A donor with three different masses

The masses along x, y and z are 1, 1.25 and 4. In effective atomic units H = ½p_x² + 0.4p_y² + 0.125p_z² − 1/r. Enclose E, the lowest level with even parity under x → −x, odd parity under y → −y and even parity under z → −z, in the 3D continuum.

Bounds are rounded outwards (lower ones down, upper ones up). Gaps and percentages come from the printed numbers.

Lowering every inverse mass to 0.25 leaves a Coulomb level with n = 2, so E ≥ −1/(2·0.25·2²) ≥ −0.5000. The kinetic energy contains 0.125(p_x² + p_y² + p_z²) and 0.275(p_x² + p_y²). Each can take part of the charge, as a Coulomb problem in 3 and 2 dimensions with n ≥ 2 and 3/2. Shares in the ratio 1 : 1.2375 give E ≥ −1/4.475 ≥ −0.2235. From above, the trial function r e^(−λr) with nℓ, abs(m) = 2p, 1 has ⟨H⟩ = 0.365λ² − 0.5λ, and λ = 0.68 gives E ≤ −0.1712.

To prove E ≥ ε, show that H − ε has no negative eigenvalue. For a share t of the kinetic energy, write H − ε = [t(p² + λ²)/2 − 1/r] + W. The bracket is diagonal in the Sturmians, which are Coulomb functions with the common exponent λ and ⟨1/r⟩ = 1. Its entries are tλn − 1, with n = radial nodes + ℓ + 1, so only the first few are negative. W is a sum of squares ‖Xψ‖². Projecting each Xψ on a few Sturmians can only lower it, and leaves a finite matrix (Bazley–Fox).

Take t = 0.25, λ = 1.25 and ε = −0.1954, so that W = 0.375p_x² + 0.275p_y² + 0.0000875. Drop the last term, which is positive. Let c₁ to c₈ be ψ's coefficients on (nℓ, abs(m)) = (2p, 1), (3p, 1), (4p, 1), (4f, 3), (4f, 1), (5p, 1), (5f, 3), (5f, 1). The bracket is nonnegative on all others, and on these it gives
  −0.375c₁² − 0.0625c₂² + 0.25c₃² + 0.25c₄² + 0.25c₅² + 0.5625c₆² + 0.5625c₇² + 0.5625c₈².
Projected on n ≤ 4, the term in p_x² adds
  0.1786(c₁ + (3/8)c₂ − (√10/10)c₃ − (3/2)c₄ + (√15/10)c₅ − (3√5/40)c₆ − (3√2/8)c₇ + (√30/40)c₈)²
  + 0.1758(c₂ − (√5/5)c₆ − √2 c₇ + (√30/15)c₈)².
The term in p_y² adds
  0.4038(c₁ + (33/74)c₂ − (8√10/185)c₃ + (18/37)c₄ + 0.3768c₅ − (6√5/185)c₆ + (9√2/74)c₇ + (9√30/370)c₈)²
  + 0.4599(c₂ + (7√10/55)c₃ − (1/33)c₄ − (√15/165)c₅ − (4√5/55)c₆ + (3√2/11)c₇ + (3√30/55)c₈)²
  + 0.3938(c₃ − (√10/42)c₄ − (√6/42)c₅ + (√2/2)c₆ − (2√5/21)c₇ − (2√3/21)c₈)²
  + 0.1964(c₄ + (√2/4)c₇)²
  + 0.1964(c₅ + (√2/4)c₈)²
  + 0.1719(c₆)²
  + 0.1719(c₇)²
  + 0.1719(c₈)².
The sum has the diagonal 0.207, 0.679, 0.744, 0.946, 0.532, 0.986, 1.26, 0.845. Eliminating c₈ down to c₁ gives the pivots 0.845, 1.26, 0.972, 0.520, 0.897, 0.667, 0.527, 0.013. With no negative pivots, E ≥ −0.1954.

Now every square is projected on n ≤ N + 1 and ℓ ≤ max ℓ + 1. The upper bound is Rayleigh–Ritz's on n ≤ N, with its own λ, and both are checked in interval arithmetic.
N | max ℓ | functions | λ | t | lower | upper | gap/binding | seconds, given λ
2 | 1 | 1 | 1.2 | 0.25 | −0.199 | −0.1711 | 0.15 | 0.04
3 | 2 | 2 | 1.1 | 0.24 | −0.192 | −0.1712 | 0.11 | 0.04
4 | 3 | 5 | 1.2 | 0.25 | −0.18192 | −0.1798 | 0.012 | 0.05
6 | 5 | 14 | 1.2 | 0.24 | −0.18114 | −0.18084 | 0.0017 | 0.05
8 | 7 | 30 | 1.5 | 0.16 | −0.181023 | −0.180981 | 2.3e-4 | 0.07
11 | 10 | 70 | 1.5 | 0.16 | −0.1810017 | −0.1809942 | 4.1e-5 | 0.08
15 | 11 | 154 | 2 | 0.09 | −0.18099774 | −0.18099692 | 4.5e-6 | 0.1
21 | 13 | 336 | 2 | 0.09 | −0.180997127 | −0.180997067 | 3.3e-7 | 0.3
The binding energy obeys 0.180997067 ≤ −E ≤ 0.180997127, and relative gaps use its lower end. The earlier lower bounds fall short of the best upper one by 176% (heaviest mass), 23% (split charge) and 8.0% (the worked projection).

At N = 11 and ε = −0.1810017, W = 0.42p_x² + 0.32p_y² + 0.045p_z² + 0.0010017. Without the term in p_x², the bound is −0.251; without p_y², the bound is −0.46; without p_z², the bound is −0.192.

Keeping only the lowest angular momenta, at N = 11 and the same λ, with t searched afresh:
max ℓ | its weight in ψ at N = 21 (uncertified) | lower | upper
1 | 0.9448 | −0.194 | −0.1712
3 | 0.0520 | −0.18173 | −0.18009
5 | 0.0030 | −0.181046 | −0.180922
7 | 1.7e-4 | −0.1810042 | −0.1809896

The best Ritz function's moments (uncertified), with the first trial's in brackets, are ⟨1/r⟩ ≈ 0.362 (0.340), ⟨x²⟩ ≈ 3.68 (3.24), ⟨y²⟩ ≈ 9.47 (9.73), ⟨z²⟩ ≈ 1.44 (3.24), ⟨p_x²⟩ ≈ 0.0827 (0.0925), ⟨p_y²⟩ ≈ 0.287 (0.277) and ⟨p_z²⟩ ≈ 0.199 (0.0925).

Varying the mass along z:
mass along z | binding at least | at most
1.2 | 0.14801 | 0.14803
2.8 | 0.17182 | 0.17183
4 | 0.18099 | 0.18100
5.6 | 0.18910 | 0.18912

The sector's lowest level of H + gp_z² is concave in g, and its slope is the mean ⟨p_z²⟩. So the chords between lower bounds at ±g and E ≤ −0.180997067 enclose that mean.
g | lower at g | lower at −g | mean ≥ | ≤
0.04 | −0.173905630 | −0.190249644 | 0.177 | 0.232
0.004 | −0.180210218 | −0.181804782 | 0.1967 | 0.2020
0.0004 | −0.180917522 | −0.181076940 | 0.19886 | 0.19969